Building the Kantorovich potential of six electrons on 13 sites of a kagome lattice

A finite lattice model has six electrons, at most one per site. Along two unit vectors at 60°, the sites are A (1,0), B (3,0), C (1,1), D (2,1), E (3,1), F (4,1), G (1,2), H (3,2), J (0,3), K (1,3), L (2,3), M (1,4), P (0,5):

  A   B
   C D E F
    G   H
   J K L
      M
     P

The Coulomb pair energy 60/r is rounded to w = 60, 35, 30, 23, 20, 17, 17, 15, 14, 13 at squared distances r² = 1, 3, 4, 7, 9, 12, 13, 16, 19, 21. The mean occupations are ρ = A 0.1, B 0.2, C 0.2, D 0.3, E 0.5, F 0.9, G 0.5, H 0.5, J 0.5, K 0.9, L 0.6, M 0.5, P 0.3. A plan is a mixture of configurations (lists of occupied sites) with these means, and V is the least mean repulsion of any plan. No quantum state with these occupations has less.

The pair energies are
   B  C  D  E  F  G  H  J  K  L  M  P
A 30 60 35 23 17 30 17 23 20 17 15 13
B    35 60 60 35 30 30 20 23 23 17 14
C       60 30 20 60 23 35 30 23 20 17
D          60 30 60 35 30 35 30 23 17
E             60 35 60 23 30 35 23 17
F                23 60 17 23 30 20 15
G                   30 60 60 35 30 23
H                      23 35 60 30 20
J                         60 30 35 30
K                            60 60 35
L                               60 30
M                                  60

Given any potential u on the sites, call a configuration's repulsion minus its sum of u its net energy. If c is the lowest of the 1716 net energies, averaging gives V ≥ c + Σ u_i ρ_i. Start from the Hartree potential Σ_{j≠i} w_ij ρ_j, rounded: u = A 130, B 177, C 179, D 213, E 216, F 155, G 219, H 222, J 189, K 213, L 220, M 201, P 151. The lowest is BCHJLP, with c = 413 − 177 − 179 − 222 − 189 − 220 − 151 = −725, so V ≥ −725 + 1180.1 = 455.1.

If every lowest configuration has at most k electrons in a set S, but ρ(S) > k, raising u on S by δ gains δ(ρ(S) − k), until a fuller configuration ties. Each step scans many sets for an S with a large gain. It lists the configurations that are lowest, then one that ties with them soonest and its present net energy.
1. S = FKL has ρ = 2.4 but gets 1 from BCHJLP. BCHKLP has 2 there, at 458 − 177 − 179 − 222 − 213 − 220 − 151 = −704, so δ = 21. Now u = (130, 177, 179, 213, 216, 176, 219, 222, 189, 234, 241, 201, 151), c = −746, V ≥ 484.5.
2. S = DFGHKM has ρ = 3.6 but gets at most 2 from BCHJLP, BCHKLP. BFGKLP has 3 there, at 459 − 177 − 176 − 219 − 234 − 241 − 151 = −739, so δ = 7. Now u = (130, 177, 179, 220, 216, 183, 226, 229, 189, 241, 241, 208, 151), c = −760, V ≥ 495.7.
3. S = EFGHJKL has ρ = 4.4 but gets at most 4 from BCHKLP, BFGKLP, CDFKLP. EFGJLM has 5 there, at 516 − 216 − 183 − 226 − 189 − 241 − 208 = −747, so δ = 13. Now u = (130, 177, 179, 220, 229, 196, 239, 242, 202, 254, 254, 208, 151), c = −812, V ≥ 500.9.
4. S = ACDKM has ρ = 2 but gets 1 from BFGKLP, EFGJLM, EFGKLP. BFGHKM has 2 there, at 506 − 177 − 196 − 239 − 242 − 254 − 208 = −810, so δ = 2. Now u = (132, 177, 181, 222, 229, 196, 239, 242, 202, 256, 254, 210, 151), c = −814, V ≥ 502.9.
5. S = ACDEKM has ρ = 2.5 but gets at most 2 from BFGHKM, BFGKLP, DFHJKL, EFGJLM, EFGKLP. AEGHKM has 4 there, at 498 − 132 − 229 − 239 − 242 − 256 − 210 = −810, so δ = 4/2 = 2. Now u = (134, 177, 183, 224, 231, 196, 239, 242, 202, 258, 254, 212, 151), c = −818, V ≥ 503.9.
6. S = ABJP has ρ = 1.1 but gets 1 from AEGHKM, BFGHKM, CEFJKL, CEFKLP, DFHJKL, DFHJKM, EFGJLM, EFGKLP. BFGKLP has 2 there, at 459 − 177 − 196 − 239 − 258 − 254 − 151 = −816, so δ = 2. Now u = (136, 179, 183, 224, 231, 196, 239, 242, 204, 258, 254, 212, 153), c = −820, V ≥ 504.1.

The lowest configurations can now be mixed into ρ, and such a plan attains the bound:
probability | configuration | repulsion | sum of u
0.2 | DFHJKM | 516 | 1336
0.1 | AEGHKM | 498 | 1318
0.1 | BFGHKM | 506 | 1326
0.1 | BFGKLP | 459 | 1279
0.1 | CEFJKL | 506 | 1326
0.1 | CEFKLP | 455 | 1275
0.1 | DFHJKL | 558 | 1378
0.1 | EFGJLM | 516 | 1336
0.1 | EFGKLP | 511 | 1331
Hence V = 0.2·516 + 0.1·498 + 0.1·506 + 0.1·459 + 0.1·506 + 0.1·455 + 0.1·558 + 0.1·516 + 0.1·511 = 504.1, which is 85.62 below the mean field, Σ_{i<j} w_ij ρ_i ρ_j = 589.72. Relative to that 85.62, the gap was 57% initially, 23% after step 1, 3.7% after step 3 and 0.23% after step 5.

An error in the potential leaves the bound valid, at this price:
change | a lowest configuration | change in c | change in Σ u_i ρ_i | loss
u_F + 5 | BFGHKM | −5 | 4.5 | 0.5
u_F − 5 | AEGHKM | 0 | −4.5 | 4.5
u_E + 5 | AEGHKM | −5 | 2.5 | 2.5
u_E − 5 | BFGHKM | 0 | −2.5 | 2.5
u_J + 5 | CEFJKL | −5 | 2.5 | 2.5
u_J − 5 | AEGHKM | 0 | −2.5 | 2.5
u_P + 5 | BFGKLP | −5 | 1.5 | 3.5
u_P − 5 | AEGHKM | 0 | −1.5 | 1.5